Zero-point energy of ²³Na⁹Be from local energies

The ²Σ⁺ state of ²³Na⁹Be, not rotating and with electron spin ignored, is modelled in cm⁻¹ on the whole line by

H = −5.859 d²/dx² + V, V = 1945y² + 410y³ + 80y⁴, y = 1 − e⁻ˣ < 1.

Here x = 1.5(r − 2.898) for a bond length r in Å, and the reduced mass 6.4742 u gives the kinetic coefficient K = 5.859. V was fitted to B3LYP/def2-TZVPP energies from 2.49 to 3.73 Å (rms error 0.4 cm⁻¹ about its unrounded minimum) and made to keep a single well outside that range; the rounded numbers define H.

Enclose the lowest eigenvalue E₀, and test the spectroscopic formulas for ²³Na⁹Be against it. All claims are about this model, not about experiment.

Bounds, including any figure marked "at least", are rounded outwards (lower ones down, upper ones up). Slacks and percentages come from the printed numbers.

Expanding, V = 1945(x² − 0.7892x³ + 0.3083x⁴ + …). Perturbation theory then gives levels Y₀₀ + ωₑ(v + ½) − ωₑxₑ(v + ½)², with ωₑ = 2√(5.859·1945) = 213.50180, ωₑxₑ = 4.13308 and Dunham's constant Y₀₀ = −0.12096.

A Morse curve D(y − η)² has levels (2v + 1)√(KD)(1 − η) − K(v + ½)². With D = 1432.9 and η = −0.012, V minus that curve is about −0.2063 − 34.39y + 512.1y² + 410y³ + 80y⁴, which is at least −0.77 (lowest at y = 0.032). So

E₀ ≥ √(5.859·1432.9)·1.012 − 5.859/4 − 0.77 ≥ 90.4.

For A = d/dx + W(y), H = K A†A + U with U = V − KW² + K(1 − y)dW/dy, so E₀ ≥ min U. A linear W repeats the Morse comparison. A term wy² in W would cancel the 410y³ at w ≈ 1.93, and keeps U bounded below for |w| < √(80/5.859) = 3.70. Take

W = −0.3943 + 18.17y + 1.916y²,
U ≈ 105.5471 − 0.05354y − 2.941y² + 2.053y³ + 58.49y⁴.

U has minima 105.5100 at y = −0.168 and 105.5094 at y = 0.151, so E₀ ≥ 105.509. That removes 99% of the Morse bound's slack. It is still 0.090 under the best upper bound below, 105.599330. In an uncertified grid solution the discarded K⟨A†A⟩ accounts for 0.00028 cm⁻¹, and the rest is the mean of U above the bound.

From above, take φ = exp(−17.86x − 18.2e⁻ˣ). Integrating by parts, 36.4⟨yⁿ⁺¹⟩ = (0.68 − n)⟨yⁿ⟩ + n⟨yⁿ⁻¹⟩, so ⟨y⟩ = 0.01868, ⟨y²⟩ = 0.0273083, ⟨y³⟩ = 3.61×10⁻⁵ and ⟨y⁴⟩ = 0.002248. The kinetic energy is 5.859·17.86/2, and

E₀ ≤ ⟨H⟩ ≈ 52.3209 + 53.1146 + 0.0148 + 0.1799, at most 105.631.

The local energy Hφ/φ ≈ 105.96 − 34.12y + 4.265y² + 410y³ + 80y⁴ has variance σ² = 20.496. Also V ≥ 1459(y + 0.035)² − 6.8, which puts E₁ above 267. Temple's inequality, E₀ ≥ ⟨H⟩ − σ²/(E₁ − ⟨H⟩), then lowers ⟨H⟩ by 20.496/(267 − 105.631) ≈ 0.1270, to E₀ ≥ 105.503.

Now multiply φ by a polynomial F(y). Any positive ψ gives Barta's bound E₀ ≥ min Hψ/ψ, which is the factorization with W = −ψ′/ψ; a linear program chooses F for it. Temple's bound uses the F of lowest energy (Ritz's). Each slack is the distance below 105.599330, relative to the anharmonic shift |E₀ − ωₑ/2| = 1.15.

degree ≤ | Barta | slack | Temple | slack | Ritz (upper) | time
0 | −5521.3 | 489000% | 105.503 | 8.4% | 105.631 | 200 ms
2 | −2056.9 | 188000% | 105.520 | 6.9% | 105.628 | 400 ms
4 | −219.1 | 28200% | 105.5975 | 0.16% | 105.59963 | 500 ms
6 | 105.506 | 8.1% | 105.599327 | 0.00026% | 105.599330 | 1.1 s
8 | 105.588 | 0.99% | 105.599328 | 0.00017% | 105.599330 | 1.8 s

Barta's certificate for degree ≤ 6 is F = 1 + 0.0558y + 0.0447y² − 0.6163y³ − 0.5368y⁴ − 0.201y⁵ + 0.26y⁶. Its local energy dips to 105.9543 at y = −3.484, 105.5069 at y = −0.450, 105.5071 at y = −0.079 and 105.5070 at y = 0.205, while φ has an rms width of 0.16 in y. Sturm's theorem shows that neither F nor (H − 105.506)(Fφ)/φ has a root with y ≤ 1.

Barta's bound passes Temple's for φ alone at degree 6. For ²³Na⁹Be the best enclosure is 105.599328 ≤ E₀ ≤ 105.599330 cm⁻¹. Hence ωₑ/2 = 106.75 is too high by at least 1.1, ωₑ/2 − ωₑxₑ/4 = 105.718 is too high by at least 0.11 and ωₑ/2 − ωₑxₑ/4 + Y₀₀ = 105.59667 is too low by at least 0.0026.

Gaps and ratios use the printed bounds unless stated. Intermediate decimals and uncertified values are each rounded from full precision. The final lower bound is the table's at degree 8, and the worked certificates are lower rungs.